Ground-state bootstrap of a double well coupled to two harmonic modes

On the whole of ℝ³, with ħ = 1, H = ½(p_x² + p_y² + p_z²) + V and
  V = 0.25(x² − 1)² + 3y² + x²y² + (z − x)².
Bound the ground energy E₀ on both sides.

Bounds, including derived ones, are rounded outwards (lower ones down, upper ones up). Widths, growth factors and percentages come from the printed numbers, and keep two significant digits.

Expanded, V = 0.25x⁴ + x²y² + 0.5x² − 2xz + 3y² + z² + 0.25. The ground state is invariant under y → −y and (x, z) → (−x, −z). The partial derivatives of V are
  V_x = x³ + 2xy² + x − 2z
  V_y = 2x²y + 6y
  V_z = −2x + 2z
Stationarity, ⟨[H, O]⟩ = 0, gives
  O = xp_x: ⟨p_x²⟩ = ⟨x⁴⟩ + 2⟨x²y²⟩ + ⟨x²⟩ − 2⟨xz⟩
  O = yp_y: ⟨p_y²⟩ = 2⟨x²y²⟩ + 6⟨y²⟩
  O = zp_z: ⟨p_z²⟩ = −2⟨xz⟩ + 2⟨z²⟩
  O = xp_z − zp_x: −⟨x³z⟩ − 2⟨xy²z⟩ − 2⟨x²⟩ + ⟨xz⟩ + 2⟨z²⟩ = 0
So E₀ = ⟨ε⟩, with ε = 0.75x⁴ + 3x²y² + x² − 4xz + 6y² + 2z² + 0.25.

Every state has ⟨O†O⟩ ≥ 0, and the ground state also has ⟨O†[H, O]⟩ ≥ 0, as O cannot lower its energy. For O = ∂_x + W, with a polynomial W, these are ⟨P⟩ ≥ 0 and ⟨N⟩ ≥ 0, where
  P = xV_x + W² − W_x, N = ½V_xx − 2WV_x + 0.5|∇W|², and likewise in the other variables.

From below:
  O = ∂_x + 1.1x − 0.87z: P₁ = x⁴ + 2x²y² + 2.21x² − 3.914xz + 0.7569z² − 1.1
  O = ∂_y + 2.4y: P₂ = 2x²y² + 11.76y² − 2.4
  O = ∂_z − 0.87x + 1.1z: P₃ = 0.7569x² − 3.914xz + 3.21z² − 1.1
  ε − 0.5P₁ − 0.5P₂ − 0.5P₃ = 0.25x⁴ + x²y² − 0.48345x² − 0.086xz + 0.12y² + 0.01655z² + 2.55
This equals 2.18 + 0.12y² + x²y² + Σ vᵀGv, where the positive pivots of G's Gaussian elimination show that it is a sum of squares:
  v = (x², 1), G = [0.25, −0.298225; −0.298225, 0.37], pivots ≈ 0.25, 0.014
  v = (z, x), G = [0.01655, −0.043; −0.043, 0.113], pivots ≈ 0.017, 0.0013
Hence E₀ ≥ 2.18.

Give weight 1 to x and y and weight 2 to z and each momentum. Both conditions, for all O up to a total weight, and stationarity, for products of two such O, form a semidefinite program in the moments. Its least and greatest ⟨H⟩ bound E₀, and its duals are checked exactly. The width between the bounds is relative to the zero-point energy, E₀ − min V ≈ 2.65.

constraints | free moments | lower | upper | width | seconds
⟨V⟩ with position moments only | 7 | 0 | none | — | 0.09
weight 2, without ⟨O†[H, O]⟩ ≥ 0 | 7 | 2.29 | none | — | 0.08
weight 2 (10 operators) | 7 | 2.29 | 3.01 | 0.27 | 0.1
weight 3 (22 operators) | 21 | 2.6411 | 2.691 | 0.019 | 0.3
weight 4 (49 operators) | 39 | 2.646256 | 2.64662 | 1.4×10⁻⁴ | 0.9
weight 5 (91 operators) | 84 | 2.64630792 | 2.6463116 | 1.4×10⁻⁶ | 5
weight 6 (168 operators) | 134 | 2.64630853 | 2.64630854 | 3.8×10⁻⁹ | 35

Trial states give E₀ ≤ 2.871 (Hartree product) and E₀ ≤ 2.64630854 (24 oscillator states a variable). The bootstrap's upper bound passes the first at weight 3.

With constraints left out at weight 4, each bound's distance from the opposite end of the best interval, [2.64630853, 2.64630854], grows by the factor in brackets:

restriction | lower | upper
no O above weight 2 mixes three variables | 2.646245 (×1.2) | 2.64667 (×1.2)
⟨O†[H, O]⟩ ≥ 0 only to weight 3, stationarity kept | 2.6411 (×99) | 2.691 (×140)
⟨O†O⟩ only to weight 3 | 2.64574 (×11) | 2.6506 (×14)
no O of weight 4 acts on x | 2.6418 (×86) | 2.663 (×54)
no O of weight 4 acts on z | 2.64568 (×12) | 2.6499 (×12)

The same constraints bound other means. The further columns are uncertified.

mean of | certified at weight 4 | a loose optimum at weight 2, without ⟨O†[H, O]⟩ ≥ 0 | Hartree product state
x² | [0.5188, 0.5203] | 1.12 | 0.33
y² | [0.18977, 0.18983] | 0.20 | 0.19
z² | [0.6292, 0.6306] | 1.18 | 0.35
x²y² | [0.09143, 0.09173] | 0 within 10⁻⁴ | 0.064
y²z² | [0.11603, 0.11630] | not fixed | 0.069
xz | [0.3304, 0.3319] | 0.90 | 0 within 10⁻⁴
x⁴ | [0.7034, 0.7048] | 1.26 | 0.31
p_x² | [0.74427, 0.74475] | 0.58 | 0.76

The covariance of x² and y² is in [−0.00734, −0.00672], so they are anticorrelated. The variance of x is at least 0.518, so the dipole sum rule makes its polarizability at least 4 × 0.518² ≥ 1.073. A Gaussian with variances 0.33, 0.19 and 0.35 gives E₀ ≤ 2.874, above the best upper bound by 8.6% of the zero-point energy.